Eight spin-polarized electrons on Haldane's sphere at 2l = 17 with Coulomb repulsion in the n = 1 level

N = 8 spin-polarized electrons share the 18 orbitals of one Landau level on a sphere, a finite shell with l = 17/2. That is the value 2l = 2 N + 1 of the anti-Pfaffian ν = 1/2 state. With n_m the number of pairs of angular momentum 2l − m (m odd), and Haldane's pseudopotentials V_m as coefficients,
H = 0.4861 n₁ + 0.3859 n₃ + 0.293 n₅ + 0.2527 n₇ + 0.2298 n₉ + 0.2156 n₁₁ + 0.2067 n₁₃ + 0.2016 n₁₅ + 0.1995 n₁₇.
These are the rounded values for 1/r (in units of e²/εℓ) in the n = 1 Landau level, with r the chord in magnetic lengths ℓ and radius √(15/2). There is no neutralizing background. Bound the ground-state energy E.

Bounds are rounded outwards (lower ones down, upper ones up), and the certificate's constant down. Gaps come from the printed numbers.

The 9 numbers n_m ≥ 0 sum to 28. Spread evenly over the pair states they give 9.085, the mean energy of all 43,758 states. The occupations 110000000111111000 of the L_z orbitals give E ≤ 8.623. An unrestricted determinant (0.1 s) gives E ≤ 8.593. The best vector in 1,514 occupation states (80 ms) gives E ≤ 8.474. Gaps to the best upper bound are given as shares of the 0.611 gained below that mean.

Minimizing ⟨H⟩ over mean n_m, under conditions that every state obeys, bounds E from below. The rank-k density multipole has the square G_k = 8 + 2 Σ R_k(m) n_m ≥ 0, where the 6j symbol in R_k(m) = 18(−1)^m{17/2 17/2 17−m; 17/2 17/2 k} makes it a polynomial in x = (17 − m)(18 − m)/161.5 − 1: R₁ = x, R₂ = (969 x² + 6 x − 323)/640.
With G₁ alone, the minimum 7.772 has n₅ = 398/23 and n₇ = 246/23, where R₁ ≈ −0.034, −0.319 and G₁ = 0. Dually, with rounded multipliers, every V_m ≥ 0.2978 + 0.1415 R₁, and Σ R_k n_m ≥ −4, so E ≥ 28·0.2978 − 4·0.1415 ≥ 7.772.
With G₁ and G₂ alone, the minimum 8.270 has n₁ ≈ 2.92, n₅ ≈ 19.75 and n₁₇ ≈ 5.33, where R₂ ≈ 0.211, −0.503, 1.000 and G₁ = G₂ = 0. Dually, again with rounded multipliers, every V_m ≥ 0.3338 + 0.2018 R₁ + 0.0675 R₂, so E ≥ 28·0.3338 − 4·0.2693 ≥ 8.269.
With G₁, …, G₃ alone, the minimum 8.287 has n₁ ≈ 3.16, n₅ ≈ 18.99, n₁₃ ≈ 1.32 and n₁₅ ≈ 4.53, where R₃ ≈ −0.211, 0.036, −0.358, −0.784 and G₁ = G₂ = G₃ = 0.
With G₁, …, G₆ alone, the minimum 8.303 has n₁ ≈ 3.18, n₃ ≈ 0.451, n₅ ≈ 17.96, n₁₁ ≈ 2.75 and n₁₇ ≈ 3.67, where R₆ ≈ −0.362, 0.259, −0.335, −0.222, 1.000 and G₁ = G₂ = G₅ = G₆ = 0.
Each row gives the bound, and the multipole that its minimum violates most, both from unrounded n_m.
conditions | E ≥ | gap | worst multipole | time
G_k, k ≤ 1 | 7.772 | 115% | G₂ = −17 | <1 ms
G_k, k ≤ 2 | 8.270 | 33% | G₁₁ = −16 | <1 ms
G_k, k ≤ 3 | 8.287 | 31% | G₁₂ = −6.1 | <1 ms
G_k, k ≤ 4 | 8.287 | 31% | G₁₂ = −6.1 | <1 ms
G_k, k ≤ 5 | 8.287 | 31% | G₁₂ = −6.1 | 1 ms
G_k, k ≤ 6 | 8.303 | 28% | G₁₁ = −11 | 1 ms
G_k, k ≤ 8 | 8.310 | 27% | G₁₁ = −3.8 | 2 ms
G_k, k ≤ 10 | 8.310 | 27% | G₁₁ = −3.8 | 2 ms
G_k, k ≤ 12 | 8.341 | 22% | all ≥ 0 | 2 ms
Onsager's choice, subtracting the potential's own multipole expansion, gives 7.454 (gap 167%).

A rounded certificate for the full linear program subtracts
0.1009 G₁ + 0.0321 G₂ + 0.0049 G₅ + 0.0032 G₆ + 0.0059 G₁₁ + 0.0053 G₁₂
from H, leaving the constant −1.21840 and pair energies ≥ 0.34136. So E ≥ 28·0.34136 − 1.21840 ≥ 8.339. The best trial state's excess of 0.135 over that sits, by unrounded values, in G₂ (32%), G₅ (20%), n₃ (12%), G₁₁ (12%), G₁₂ (11%) and G₆ (9%), with the other 4% in smaller terms. The unrounded certificate, which isn't printed, proves the stronger 8.341.

For cubic O, O†O + OO† has no three-body part, so it constrains the n_m too. Its positivity for O = a†a†a† (T1: 21 blocks up to 3×3, 30 ms) gives 8.390 (gap 14%). Adding O = a†a†a (T2: 25 blocks up to 9×9, 80 ms) gives 8.442 (gap 5.2%). In all, 8.442 ≤ E ≤ 8.474, with the lower bound from the run with T2, whose own certificate isn't printed.

The mean n_m at each optimum, and the structure factor from all the unrounded n_m (uncertified):
m | x | spread evenly | linear program | + T1, T2 | best trial
1 | 0.68 | 6.04 | 4.22 | 4.02 | 3.65
3 | 0.30 | 5.31 | 0 | 2.75 | 3.87
5 | −0.03 | 4.58 | 13.90 | 8.52 | 8.15
7 | −0.32 | 3.84 | 1.92 | 4.68 | 3.92
9 | −0.55 | 3.11 | 4.40 | 3.20 | 3.20
11 | −0.74 | 2.38 | 0 | 2.26 | 2.35
13 | −0.88 | 1.65 | 0.75 | 1.53 | 1.53
15 | −0.96 | 0.92 | 2.79 | 0.86 | 1.05
17 | −1.00 | 0.18 | 0.02 | 0.18 | 0.27
G_k/8 for k = 1, …, 12, linear program: 0, 0, 0.94, 1.98, 0, 0, 0.35, 1.66, 2.03, 0.11, 0, 0.
+ T1, T2: 0.00, 0.10, 1.10, 1.18, 0.50, 0.32, 0.73, 1.10, 0.99, 0.64, 0.38, 0.32.
Best trial: 0.00, 0.17, 0.87, 1.22, 0.68, 0.47, 0.65, 1.06, 0.91, 0.56, 0.33, 0.35.

Adding ⟨H⟩ ≤ 8.474 and extremizing each quantity proves that every ground state has 2.71 ≤ ⟨n₁⟩ ≤ 5.16, 1.28 ≤ ⟨n₃⟩ ≤ 5.84, 3.57 ≤ ⟨G₄⟩ ≤ 14.93 and G₁ ≤ 0.328. As L(L + 1) = 80.75 G₁, its angular momentum is L ≤ 4, out of a possible 40.